Quantum bond vibrations in an acyclic C₁₃H₁₅ skeleton

In a Su–Schrieffer–Heeger model without Coulomb terms, 13 π electrons in all, each of spin ½, move on 13 carbon atoms, bonded along 1–2–3–4–5–6–7–8–9–10–11–12–13. The one-electron matrix h has −t on each of the 12 bonds, and each t is the coordinate of its own untruncated oscillator, with the potential (t − 1)²/κ and the quantum ω. In units of an unstrained bond's hopping, κ = 1 and ω = 0.1. Enclose the ground energy E, counted from the free oscillators' zero-point energy.

Bounds are rounded outwards (lower ones down, upper ones up), and both terms of a bond's energy are rounded so as to lower it. The tables' gaps come from the printed numbers.

At t = 1, det(x + h) = x(x³ + x² − 2x − 1)(x³ − x² − 2x + 1)(x⁶ − 7x⁴ + 14x² − 7). The occupied Hückel levels are −1.950, −1.802, −1.564, −1.247, −0.868, −0.445, 0, the last singly, which before rounding give −15.750. A Lewis structure that doubles 2–3, 4–5, 6–7, 8–9, 10–11, 12–13, at t = 2, gives E ≤ −6·3 = −18.

At any geometry the electrons' energy is at least −tr|X|, with X = h − μ, and tr|X| ≤ tr(A + XA⁻¹X)/2 for every matrix A > 0. That is quadratic in the t's, so H lies above a set of softened harmonic oscillators. For μ = 0 and a diagonal A, each atom adds −A/2. A bond gains −ct², with c the mean of 1/A on its two atoms, and its ground energy is −c/(1 − κc) + (ω/2)(√(1 − κc) − 1).
A = 2.4, as in McClelland's bound, gives E ≥ −13·1.2 − 12(0.7143 + 0.0119) = −24.3144. Better, take A = 1.9 on the two atoms with one bond and 2.4 on the eleven atoms with two bonds:
two bonds of type 1–2: c = 215/456, 1 − κc = 241/456, energy −0.8922 − 0.0137
ten bonds of type 2–2: c = 5/12, 1 − κc = 7/12, energy −0.7143 − 0.0119
So E ≥ −(2·1.9 + 11·2.4)/2 − 2·0.9059 − 10·0.7262 = −24.1738.

From above, relaxing the bonds to t = 1 + κp, with p the bond order, moves the levels to −3.18, −2.95, −2.58, −2.10, −1.54, −0.94, 0, at an elastic cost of 5.453. From the unrounded levels, that determinant gives E ≤ −21.118, and mixing in states with one phonon and one electron–hole pair gives E ≤ −21.171 (40 ms). The tables give upper minus lower bound relative to the upper bound's gain over Hückel, here 5.421. The choice A = |X|, with μ at the Fermi level, makes the inequality exact at one geometry, but here μ lies on the half-filled level, so |X| is singular. The first two rows are worked above, and the last bound is a separate certificate with a full matrix A.
A | E ≥ | gap
a number | −24.3144 | 58%
by number of bonds | −24.1738 | 55%
optimized (40 ms) | −21.612 | 8.1%

The optimized A leaves frequencies of 0.14, 0.26, 0.33, 0.39, 0.44, 0.45, 0.68, 0.71, 0.74, 0.76, 0.77, 0.78 times ω. Against the determinant it loses 0.494, 44% of that in the potential's minimum and 56% in zero-point energy, while the phonon admixture gains 0.053. Uncertified:
bonds | relaxed t | mean t in the lower bound
1–2, 12–13 | 1.91 | 1.90
2–3, 11–12 | 1.40 | 1.41
3–4, 10–11 | 1.79 | 1.77
4–5, 9–10 | 1.51 | 1.51
5–6, 8–9 | 1.70 | 1.68
6–7, 7–8 | 1.61 | 1.60

one change | range of relaxed t | E ≥, optimized A | E ≤ | gap
ω = 0.03 | as above | −21.412 | −21.135 | 5.1%
ω = 0.3 | as above | −22.119 | −21.259 | 16%
ω = 0.5 | as above | −22.568 | −21.333 | 22%
ω = 1 | as above | −23.577 | −21.479 | 37%
κ = 0.1 | 1.05 to 1.08 | −16.375 | −16.288 | 16%
κ = 0.2 | 1.10 to 1.17 | −16.962 | −16.826 | 13%
κ = 0.3 | 1.15 to 1.26 | −17.544 | −17.366 | 11%
κ = 1.2 | 1.46 to 2.10 | −22.792 | −22.270 | 8.0%
κ = 1.5 | 1.52 to 2.40 | −24.585 | −23.930 | 8.0%